LiHe₃⁸⁺ as a regular tetrahedron: a lower bound from the local energy of a combination of Slater functions

An electron moves around these fixed nuclei, with positions (x, y, z) in bohr:
  1: charge 3 at (0.31, 0, 0.22)
  2: charge 2 at (−0.19, 0.5, −0.48)
  3: charge 2 at (−0.19, −0.5, −0.48)
  4: charge 2 at (−0.69, 0, 0.22)
E is the ground-state energy. In atomic units, without the constant repulsion between the nuclei, H = −∇²/2 + V, where V is the sum over the nuclei of −(charge)/(distance from the nucleus). Write Δ for ∇².
A variational calculation with many Gaussians gives E ≈ −11.25 (computed). The task is to prove a lower bound without a basis set.

Terms that are alike share a coefficient, and are written as sums:
  Σ is over all the nuclei
  Σ_A is over nucleus 1
  Σ_B is over nuclei 2, 3 and 4
  Σ_K is over the pairs (1, 2), (1, 3) and (1, 4), 0.99 apart
  Σ_L is over the pairs (2, 3), (2, 4) and (3, 4), 1.0 apart
  Σ_T is over the triples (1, 2, 3), (1, 2, 4) and (1, 3, 4)
Inside a sum, a, b and d are the electron's distances from the first, second and third nucleus. So |∇a| = 1 and Δa = 2/a, and c = ∇a·∇b is the cosine of the angle between the directions to the two nuclei. Also r² = x² + y² + z².

For a positive function P, which may have cusps but no kink across a surface, the local energy of φ = P is
  W = Hφ/φ = V − ΔP/(2P).
For any state ψ, integration by parts gives ⟨ψ|H − W|ψ⟩ = ∫|∇ψ − ψ∇φ/φ|²/2 ≥ 0, so E ≥ inf W (Barta's inequality). If P is a linear combination of fixed functions, W ≥ a given bound is one linear constraint on the coefficients for each point, so the best bound comes from linear programs, and needs no integrals. Only a few constraints are active. Adding a multiple of f to P changes W at the rate ((V − W)f − Δf/2)/P. The sum of these rates, weighted by the active constraints' Lagrange multipliers, is the rate at which the best bound starts to change, so it gives the coefficient's sign. The exception is an f that outgrows P far away, as a negative coefficient would then make P negative. Limits are for ε → 0⁺. Where W diverges, the constraint is that its leading coefficient is not negative, and the rates are those of that coefficient. The rates use the printed coefficients. Multipliers and optimized values are only computed. The multipliers add up to 1, apart from those where W diverges, and negligible ones are left out. “Proved” means that P > 0 and W ≥ the bound were verified for all configurations by interval arithmetic on boxes, with 1/r as a coordinate far away, and with each pole bounded through its coefficient. Proved bounds are rounded down, and the gaps and their percentages come from the bounds and E as printed.

Far away, W tends to −k²/2 if P falls off as exp(−kr), so the bound can only approach E if k ≤ √(−2E) ≈ 4.74. Start with equal orbitals on all the nuclei, P = Σ(exp(−4.4a)). At a nucleus, W has a pole with coefficient 4.4/P minus the charge. For one nucleus of each kind:
  nucleus 1: P ≈ 1.037, coefficient 1.243
  nucleus 2: P ≈ 1.037, coefficient 2.243
No pole is negative, and E ≥ −17.4 is proved, which leaves a gap of 6.2 to the computed E. W is lowest at (−0.13, 0, −0.09), 0.54 from nucleus 1, which is constraint (1).

Each new term comes from a scan of simple ones, with exponents and constants sized from the variational calculation. Every candidate in turn is added, with all the coefficients roughly optimized, and is set aside if that fails or makes them very large. One of the rest is picked by how close its bound comes to the computed E, with a penalty for a long formula. The other candidates shown are sampled afterwards, favouring those that gain, but leaving out any that beat it or nearly tie. Pairs of the candidates shown are tried too, though some may be skipped. A pair is kept only if it looks clearly better than those tried that include the term picked and have no tiny coefficient. The search also tries dropping a term that it added earlier. These tries are reported only when they are adopted.

Round 1. About 70 candidates are tried for a term βf, including these:
  f = Σ_A(exp(−4.4a)), Δf = Σ_A((19.36 − 8.8/a) exp(−4.4a)).
  f = Σ_B(a² exp(−4.4a)), Δf = Σ_B((6 − 26.4a + 19.36a²) exp(−4.4a)). It outgrows P far away, so β ≥ 0.
  f = Σ_A(a exp(−4.4a)), Δf = Σ_A((2/a − 17.6 + 19.36a) exp(−4.4a)). It outgrows P far away, so β ≥ 0.
  f = exp(−4.4√(0.5 + r²)), Δf = (19.36r²/(0.5 + r²) + 4.4r²/((0.5 + r²)√(0.5 + r²)) − 13.2/√(0.5 + r²)) exp(−4.4√(0.5 + r²)).
  f = Σ_T(exp(−1.5a − 1.5b − 1.5d)).
With all the coefficients optimized again:
  f | rate at (1) | best β | bound
  Σ_A(exp(−4.4a)) | 0.29 | 1.1 | −17.2
  Σ_B(a² exp(−4.4a)) | 1.6 | 4.1 | −15.3
  Σ_A(a exp(−4.4a)) | 1.0 | 1.3 | −16.5
  exp(−4.4√(0.5 + r²)) | 1.6 | 10 | −13.7
  Σ_T(exp(−1.5a − 1.5b − 1.5d)) | 6.4 | 3.1 | −12.8
Keep Σ_T(exp(−1.5a − 1.5b − 1.5d)), so that P = Σ(exp(−4.4a)) + β Σ_T(exp(−1.5a − 1.5b − 1.5d)).
With β = 3, E ≥ −12.84 is proved, which leaves a gap of 1.6.
At the optimum, the active constraints are:
  (1) (0.46, 0.34, 0.09), 0.39 from nucleus 1: multiplier 0.92
  (2) (−0.76, 0, −0.53), 0.75 from nucleus 4: multiplier 0.08

Round 2. About 70 candidates are tried for a term γf, including these:
  f = Σ_K(exp(−2.2a − 4.4b)), Δf = Σ_K((−4.4/a − 8.8/b + 4.84(5 + 4c)) exp(−2.2a − 4.4b)).
  f = Σ_L(exp(−2.2a − 4.4b) + exp(−4.4a − 2.2b)), Δf = Σ_L((−4.4/a − 8.8/b + 4.84(5 + 4c)) exp(−2.2a − 4.4b) + (−8.8/a − 4.4/b + 4.84(5 + 4c)) exp(−4.4a − 2.2b)).
  f = Σ_K((a − b)² exp(−2.2a − 2.2b)), Δf = Σ_K((4(a − b)/a − 4.4(a − b)²/a − 4(a − b)/b − 4.4(a − b)²/b + 4(1 − c) + 9.68(1 + c)(a − b)²) exp(−2.2a − 2.2b)).
  f = exp(−6√(0.2 + r²)), Δf = (36r²/(0.2 + r²) + 6r²/((0.2 + r²)√(0.2 + r²)) − 18/√(0.2 + r²)) exp(−6√(0.2 + r²)).
  f = Σ_L(exp(−2.2a − 2.2b)/(a + b)), Δf = Σ_L((−4.4/(a(a + b)) − 4.4/(b(a + b)) + 9.68(1 + c)/(a + b) − 2/(a(a + b)²) − 2/(b(a + b)²) + 8.8(1 + c)/(a + b)² + 4(1 + c)/(a + b)³) exp(−2.2a − 2.2b)).
  f = Σ_B(exp(−4.4a)), Δf = Σ_B((19.36 − 8.8/a) exp(−4.4a)).
With all the coefficients optimized again:
  f | rates at (1), (2) | weighted sum | best γ | bound
  Σ_K(exp(−2.2a − 4.4b)) | −0.12, −0.21 | −0.13 | −2.6 | −12.57
  Σ_L(exp(−2.2a − 4.4b) + exp(−4.4a − 2.2b)) | −0.15, −0.35 | −0.17 | −0.65 | −12.73
  Σ_K((a − b)² exp(−2.2a − 2.2b)) | 0.21, −0.043 | 0.19 | 2.3 | −12.66
  exp(−6√(0.2 + r²)) | −0.061, −0.048 | −0.060 | −1.1 | −12.75
  Σ_L(exp(−2.2a − 2.2b)/(a + b)) | −0.21, 0.11 | −0.18 | −0.33 | −12.78
  Σ_B(exp(−4.4a)) | −0.43, −0.56 | −0.44 | −0.88 | −12.43
Keep Σ_B(exp(−4.4a)), so that P = Σ(exp(−4.4a)) + β Σ_T(exp(−1.5a − 1.5b − 1.5d)) + γ Σ_B(exp(−4.4a)).
With γ = −0.9 and β = 1.9, E ≥ −12.45 is proved, which leaves a gap of 1.2.
At the optimum, the active constraints are:
  (1) (0.55, 0.49, 0.05), 0.57 from nucleus 1: multiplier 0.92
  (2) (−1.08, 0, 0.09), 0.41 from nucleus 4: multiplier 0.08

Round 3. About 70 candidates are tried for a term δf, including these:
  f = Σ_K((a + b) exp(−2.2a − 2.2b)), Δf = Σ_K((2/a − 4.4(a + b)/a + 2/b − 4.4(a + b)/b − 8.8(1 + c) + 9.68(1 + c)(a + b)) exp(−2.2a − 2.2b)). It outgrows P far away, so δ ≥ 0.
  f = Σ_T((a + b + d) exp(−1.5a − 1.5b − 1.5d)).
  f = Σ_K(ab exp(−3a − 3b)), Δf = Σ_K((2a/b + 2b/a − 6a(2 + c) − 6b(2 + c) + 2c + 18ab(1 + c)) exp(−3a − 3b)).
  f = r² exp(−4.4√(0.5 + r²)), Δf = (6 + 19.36r⁴/(0.5 + r²) + 4.4r⁴/((0.5 + r²)√(0.5 + r²)) − 30.8r²/√(0.5 + r²)) exp(−4.4√(0.5 + r²)). It outgrows P far away, so δ ≥ 0.
  f = r² exp(−4.4√(0.2 + r²)), Δf = (6 + 19.36r⁴/(0.2 + r²) + 4.4r⁴/((0.2 + r²)√(0.2 + r²)) − 30.8r²/√(0.2 + r²)) exp(−4.4√(0.2 + r²)). It outgrows P far away, so δ ≥ 0.
With all the coefficients optimized again:
  f | rates at (1), (2) | weighted sum | best δ | bound
  Σ_K((a + b) exp(−2.2a − 2.2b)) | 2.2, 1.0 | 2.1 | 0.80 | −11.89
  Σ_T((a + b + d) exp(−1.5a − 1.5b − 1.5d)) | 1.5, 1.9 | 1.5 | 0.54 | −11.99
  Σ_K(ab exp(−3a − 3b)) | 0.29, 0.10 | 0.27 | 2.2 | −12.30
  r² exp(−4.4√(0.5 + r²)) | 0.21, 0.19 | 0.21 | 2.9 | −12.23
  r² exp(−4.4√(0.2 + r²)) | 0.43, 0.26 | 0.42 | 1.7 | −12.13
Keep Σ_K((a + b) exp(−2.2a − 2.2b)), so that P = Σ(exp(−4.4a)) + β Σ_T(exp(−1.5a − 1.5b − 1.5d)) + γ Σ_B(exp(−4.4a)) + δ Σ_K((a + b) exp(−2.2a − 2.2b)).
With δ = 0.8, γ = −0.85 and β = 1.5, E ≥ −11.9 is proved, which leaves a gap of 0.65.
At the optimum, the active constraints are:
  (1) (−0.848, 0, −0.131), 0.38 from nucleus 4: multiplier 0.73
  (2) (0.21, 0.14, 0.05), 0.24 from nucleus 1: multiplier 0.27

Round 4. So far k = 4.4. Try other values in P = Σ(exp(−ka)) + β Σ_T(exp(−ka/3 − kb/3 − kd/3)) + γ Σ_B(exp(−ka)) + δ Σ_K((a + b) exp(−0.5ka − 0.5kb)), with k/3 rounded up to two digits, optimizing the coefficients for each:
  k = 3.4: −12.28
  k = 3.7: −11.85
  k = 4.1: −11.81
  k = 4.4: −11.89
  k = 4.7: −12.20
Keep k = 4.1, so that P = Σ(exp(−4.1a)) + β Σ_T(exp(−1.4a − 1.4b − 1.4d)) + γ Σ_B(exp(−4.1a)) + δ Σ_K((a + b) exp(−2.05a − 2.05b)).
With δ = 0.2, γ = −0.87 and β = 1.4, E ≥ −11.83 is proved, which leaves a gap of 0.58.
At the optimum, the active constraints are:
  (1) (0.28, 0.26, 0.02), 0.33 from nucleus 1: multiplier 0.95
  (2) (−0.07, 0.55, −0.43), 0.14 from nucleus 2: multiplier 0.05

Round 5. About 70 candidates are tried for a term ηf, including these:
  f = exp(−4.1√(0.2 + r²)), Δf = (16.81r²/(0.2 + r²) + 4.1r²/((0.2 + r²)√(0.2 + r²)) − 12.3/√(0.2 + r²)) exp(−4.1√(0.2 + r²)).
  f = Σ_T(abd exp(−1.4a − 1.4b − 1.4d)).
  f = Σ_K((a² − b²) exp(−6a)), Δf = Σ_K((−36a + 12b²/a + 36a² − 36b² + 24bc) exp(−6a)).
  f = Σ_K((a − b)² exp(−2.05a − 2.05b)), Δf = Σ_K((4(a − b)/a − 4.1(a − b)²/a − 4(a − b)/b − 4.1(a − b)²/b + 4(1 − c) + 8.405(1 + c)(a − b)²) exp(−2.05a − 2.05b)).
  f = Σ_K(exp(−3a − 3b)), Δf = Σ_K((−6/a − 6/b + 18 + 18c) exp(−3a − 3b)).
  f = exp(−4.1√(0.5 + r²)), Δf = (16.81r²/(0.5 + r²) + 4.1r²/((0.5 + r²)√(0.5 + r²)) − 12.3/√(0.5 + r²)) exp(−4.1√(0.5 + r²)).
With all the coefficients optimized again:
  f | rates at (1), (2) | weighted sum | best η | bound
  exp(−4.1√(0.2 + r²)) | 0.25, −1.1 | 0.18 | 0.27 | −11.78
  Σ_T(abd exp(−1.4a − 1.4b − 1.4d)) | −0.28, −2.2 | −0.38 | no gain (meaning under about 1% of what is left to gain)
  Σ_K((a² − b²) exp(−6a)) | 5.5, 0.17 | 5.2 | 0.039 | −11.65
  Σ_K((a − b)² exp(−2.05a − 2.05b)) | −0.12, 3.6 | 0.066 | 1.6 | −11.80
  Σ_K(exp(−3a − 3b)) | 0.35, 1.0 | 0.38 | 0.24 | −11.76
  exp(−4.1√(0.5 + r²)) | 0.085, −0.49 | 0.056 | 0.91 | −11.78
Keep Σ_K((a² − b²) exp(−6a)), so that P = Σ(exp(−4.1a)) + β Σ_T(exp(−1.4a − 1.4b − 1.4d)) + γ Σ_B(exp(−4.1a)) + δ Σ_K((a + b) exp(−2.05a − 2.05b)) + η Σ_K((a² − b²) exp(−6a)).
With η = 0.04, δ = 0.2, γ = −0.84 and β = 1.4, E ≥ −11.67 is proved, which leaves a gap of 0.42.

So far, P = Σ(exp(−4.1a)) + 1.4 Σ_T(exp(−1.4a − 1.4b − 1.4d)) − 0.84 Σ_B(exp(−4.1a)) + 0.2 Σ_K((a + b) exp(−2.05a − 2.05b)) + 0.04 Σ_K((a² − b²) exp(−6a))
gives E ≥ −11.67. The gap is 3.7% of the binding energy, −E.

The search went further. Those steps are left out, as each gained little or was not proved, but they did lead to a better bound. The best one proved is E ≥ −11.52, which leaves a gap of 0.27, and comes from
  P = Σ(exp(−4.1a)) + 0.9 Σ_T(exp(−1.4a − 1.4b − 1.4d)) − 0.85 Σ_B(exp(−4.1a)) − 0.006 Σ_K((a² − b²) exp(−6a)) + 0.2 Σ_T((a + b + d) exp(−1.4a − 1.4b − 1.4d)) + 0.09 Σ_K((a − b) exp(−4.1a)) + 0.14 Σ_A(a exp(−6a)).